First stop band for sound in a laminate of three layers

Longitudinal waves cross an infinite laminate of period 1, obeying −(p u′)′ = λ w u with λ = (2πν)². Its layers have thicknesses d = 0.5, 0.1 and 0.4, moduli p = 10, 4 and 20, and densities w = 1.5, 3 and 1. Bound the frequencies ν₁ and ν₂ at the edges of the first gap.

Bounds are rounded outwards (lower ones down, upper ones up). Percentages come from the printed numbers, and those after “at least” are rounded down.

The edges are the two lowest antiperiodic eigenvalues λⱼ = 1/xⱼ, and by Hadamard's theorem the period's transfer matrix has (2 + tr T)/4 = Π(1 − λxⱼ). A layer with r = d/p, m = wd and φ² = λrm multiplies (u, pu′) by [[cos φ, r sin φ/φ], [−λm sin φ/φ, cos φ]]. The running product T is a power series with exact rational coefficients, shown here cut short and rounded:

through layer | r | m | T₁₁ | T₁₂ | T₂₁ | T₂₂
1 | 0.05 | 0.75 | 1 − 0.01875λ + 5.8594×10⁻⁵λ² | 0.05 − 0.0003125λ | −0.75λ + 0.0046875λ² | 1 − 0.01875λ + 5.8594×10⁻⁵λ²
2 | 0.025 | 0.3 | 1 − 0.04125λ + 0.00027188λ² | 0.075 − 0.001λ | −1.05λ + 0.0135λ² | 1 − 0.0375λ + 0.00024375λ²
3 | 0.02 | 0.4 | 1 − 0.06625λ + 0.00073754λ² | 0.095 − 0.0020767λ | −1.45λ + 0.034733λ² | 1 − 0.0715λ + 0.00083642λ²

The full, unrounded product has
(2 + tr T)/4 ≈ 1 − 0.0344375 λ + 0.0003934896 λ² − 1.794239×10⁻⁶ λ³ + 4.380087×10⁻⁹ λ⁴ − 6.652037×10⁻¹² λ⁵ + …

The xⱼ are the Green's operator's eigenvalues, all positive, and Newton's identities give its traces sₙ = Σ xⱼⁿ:
s₁ = Σr Σm/4 = 0.095×1.45/4 = 0.0344375
s₂ ≈ 0.0344375 s₁ − 0.0003934896 × 2 ≈ 0.0003989622
s₃ ≈ 0.0344375 s₂ − 0.0003934896 s₁ + 1.794239×10⁻⁶ × 3 ≈ 5.571180×10⁻⁶
s₄ ≈ 0.0344375 s₃ − 0.0003934896 s₂ + 1.794239×10⁻⁶ s₁ − 4.380087×10⁻⁹ × 4 ≈ 7.913879×10⁻⁸
s₅ ≈ 0.0344375 s₄ − 0.0003934896 s₃ + 1.794239×10⁻⁶ s₂ − 4.380087×10⁻⁹ s₁ + 6.652037×10⁻¹² × 5 ≈ 1.131395×10⁻⁹

Since x₁ ≤ s₁, ν₁ ≥ 0.857 (Lyapunov, Krein). The ratio sₙ/sₙ₋₁ bounds x₁ from below, being a weighted mean of the xⱼ. Likewise the roots of (s₃ − xs₂)(s₅ − xs₄) = (s₄ − xs₃)² are Ritz values, and bound x₁ and x₂ from below. From these s₂ to s₅, x² − 0.0195902x + 7.51993×10⁻⁵ ≈ 0, so x₁ ≥ 0.014349 and x₂ ≥ 0.00524. Each leaves less of s₅ for the other: x₁⁵ + x₂⁵ ≤ s₅, with x₂ ≤ x₁, gives x₁ ≤ 0.016234 and x₂ ≤ 0.0140. The exact traces confirm all four. Without rounding, in terms of ν = 1/(2π√x), and ending at other traces, against a true gap of about 0.1028 (uncertified, from the roots of 2 + tr T):

last trace | ν₁ | ν₂ | share of the gap proved
1 | ≥ 0.857 | ≥ 1.21 | none
2 | [1.12, 1.48] | ≥ 1.33 | none
3 | [1.19, 1.35] | ≥ 1.34 | none
4 | [1.22, 1.34] | [1.34, 4.70] | none
5 | [1.249, 1.329] | [1.34, 2.20] | 10.7%
6 | [1.275, 1.316] | [1.36, 1.51] | 42.8%
7 | [1.2943, 1.3009] | [1.390, 1.411] | 86.7%
8 | [1.29711, 1.29782] | [1.3988, 1.4015] | 98.2%
9 | [1.297410, 1.297484] | [1.40006, 1.40038] | 99.8%

Nine traces take 23 ms and forbid 1.297484 < ν < 1.40006, a band 7.6% as wide as its central frequency. By their upper bounds, the two edges supply at least 43% and 37% of s₁, and 61% and 38% of s₃. The travel time is Σ√(rm) ≈ 0.194 + 0.0866 + 0.0894, so Bragg's condition gives ν ≈ 1.35, inside the gap.